Partition function of an Ising spin glass on a 3×5 square grid

Spins σ = ±1 on sites a to o have H = −ΣJσσ′ over 22 bonds.
J = 1: af, cd, di, gh, gl, ij, kl, mn, no
J = −1: bg, ch, ej, fg, fk, in, lm
J = 3: bc, de, hi, jo
J = −3: ab, hm
Bound ln Z at kT = 3.

Bounds are rounded outwards (lower ones down, upper ones up), and the gaps between them come from the printed numbers.

As a trial state, keep only the tree ab, bc, bg, cd, de, ej, fk, gh, gl, hi, hm, jo, kl, mn. Correlations multiply along it, with t₁ = tanh(1/3) = 0.3215 and t₃ = tanh(1) = 0.7616, so the other bonds' J⟨σσ⟩ are: af via bglk, −t₁⁴t₃; ch via bg, t₁²t₃; di via cbgh, −t₁³t₃²; fg via kl, t₁³; ij via hgbcde, t₁⁴t₃³; in via hm, t₁t₃²; lm via gh, t₁²t₃; no via mhgbcdej, −t₁⁵t₃⁴. Gibbs–Bogoliubov adds (t₁³ + 2t₁²t₃ + t₁t₃² − t₁⁴t₃ − t₁³t₃² + t₁⁴t₃³ − t₁⁵t₃⁴)/T to 15 ln 2 + 6 ln cosh(1) + 8 ln cosh(1/3), so ln Z ≥ 13.554. Retuning the tree's correlations gives 13.603, with mn moving most, to 0.51.

If a random tree contains each bond with probability ρ, then H is the mean of tree models with couplings J/ρ, and convexity bounds ln Z from above. With the two trees
ab, bc, bg, cd, de, ej, fg, gl, hi, hm, in, jo, kl, no
ab, af, bc, ch, de, di, fk, gh, hi, hm, ij, jo, lm, mn
equally likely, ln Z ≤ 15 ln 2 + 6 ln cosh(1) + 8 ln cosh(2/3) ≤ 14.660. Weighting all spanning trees by Π|J| makes ρ = |J| times the effective resistance: it runs from about 0.47 on ch to about 0.87 on jo. The unrounded values give 14.882.

Any n sites can hold Σρ ≤ n − 1, and within that limit the best ρ evens out |J|/ρ. Taking the densest part each time, and then contracting it, gives ab, bc, with Σ|J| = 6 for two tree bonds; then hi, hm, with Σ|J| = 6 for two tree bonds; then de, with Σ|J| = 3 for one tree bond; then jo, with Σ|J| = 3 for one tree bond; then the rest, with Σ|J| = 16 for eight tree bonds. So ln Z ≤ 15 ln 2 + 6 ln cosh(1) + 8 ln cosh(2/3) ≤ 14.660, whatever the signs.

Splitting Z by the relative signs of some spins merges them into one, which feels the sum of their fields. Each line bounds one branch's ln Z with its own best ρ, after any constant ΣJσσ′/T among the merged spins.
b = f: field −2a + 3c − 2g − k; 14 ln 2 + 5 ln cosh(1) + 5 ln cosh(11/15) + 3 ln cosh(2/3) ≤ 13.7343
b = −f: field −4a + 3c + k; 14 ln 2 + ln cosh(4/3) + 5 ln cosh(1) + 4 ln cosh(2/3) + 3 ln cosh(5/9) ≤ 13.8512
b = f = a: field 3c − 2g − k; −2/3 + 13 ln 2 + 5 ln cosh(1) + 5 ln cosh(11/15) + 2 ln cosh(2/3) ≤ 12.1670
b = f = −a: field 3c − 2g − k; 2/3 + 13 ln 2 + 5 ln cosh(1) + 5 ln cosh(11/15) + 2 ln cosh(2/3) ≤ 13.5003
b = −f = a: field 3c + k; −4/3 + 13 ln 2 + 5 ln cosh(1) + 4 ln cosh(2/3) + 3 ln cosh(5/9) ≤ 11.1174
b = −f = −a: field 3c + k; 4/3 + 13 ln 2 + 5 ln cosh(1) + 4 ln cosh(2/3) + 3 ln cosh(5/9) ≤ 13.7841
b = f = a = c: field d − 2g − h − k; 1/3 + 12 ln 2 + 4 ln cosh(1) + 5 ln cosh(11/15) + 2 ln cosh(2/3) ≤ 12.0401
b = f = a = −c: field −d − 2g + h − k; −5/3 + 12 ln 2 + 4 ln cosh(1) + 5 ln cosh(11/15) + 2 ln cosh(2/3) ≤ 10.0401
b = f = −a = c: field d − 2g − h − k; 5/3 + 12 ln 2 + 4 ln cosh(1) + 5 ln cosh(11/15) + 2 ln cosh(2/3) ≤ 13.3734
b = f = −a = −c: field −d − 2g + h − k; −1/3 + 12 ln 2 + 4 ln cosh(1) + 5 ln cosh(11/15) + 2 ln cosh(2/3) ≤ 11.3734
b = −f = a = c: field d − h + k; −1/3 + 12 ln 2 + 4 ln cosh(1) + 4 ln cosh(2/3) + 3 ln cosh(5/9) ≤ 10.9905
b = −f = a = −c: field −d + h + k; −7/3 + 12 ln 2 + 4 ln cosh(1) + 4 ln cosh(2/3) + 3 ln cosh(5/9) ≤ 8.9905
b = −f = −a = c: field d − h + k; 7/3 + 12 ln 2 + 4 ln cosh(1) + 4 ln cosh(2/3) + 3 ln cosh(5/9) ≤ 13.6571
b = −f = −a = −c: field −d + h + k; 1/3 + 12 ln 2 + 4 ln cosh(1) + 4 ln cosh(2/3) + 3 ln cosh(5/9) ≤ 11.6571
The table sums Z over these branches and those of further splits, giving each its own retuned tree for the lower bound. The spins are picked greedily for the upper bound, in an untimed search. Gaps are relative to ln Z − 15 ln 2, which by enumeration is 3.484.
spins merged | ln Z ≥ | ln Z ≤ | gap | time
bf | 13.647 | 14.488 | 24% | 0.1 s
bfa | 13.639 | 14.488 | 24% | 0.3 s
bfac | 13.651 | 14.488 | 24% | 0.5 s
bfaci | 13.717 | 14.341 | 18% | 0.9 s
bfacio | 13.771 | 14.200 | 12% | 1 s
bfacioe | 13.782 | 14.116 | 9.6% | 3 s
bfacioeh | 13.801 | 14.054 | 7.3% | 4 s

Of eight rings of 4 bonds, abgf, cdih, deji and ijon are frustrated. Enumeration gives the levels −28 (×6), −26 (×16), −24 (×42), −22 (×98), … and ln Z = 13.881. Bethe's choice ρ = 1 gives 13.873. At other temperatures, without branching, ln Z is bounded as follows.
T | tree ≥ | exact | reweighted ≤
12 | 10.61 | 10.64 | 10.70
6 | 11.24 | 11.34 | 11.56
3/2 | 21.13 | 21.46 | 24.01
3/4 | 38.98 | 39.33 | 46.07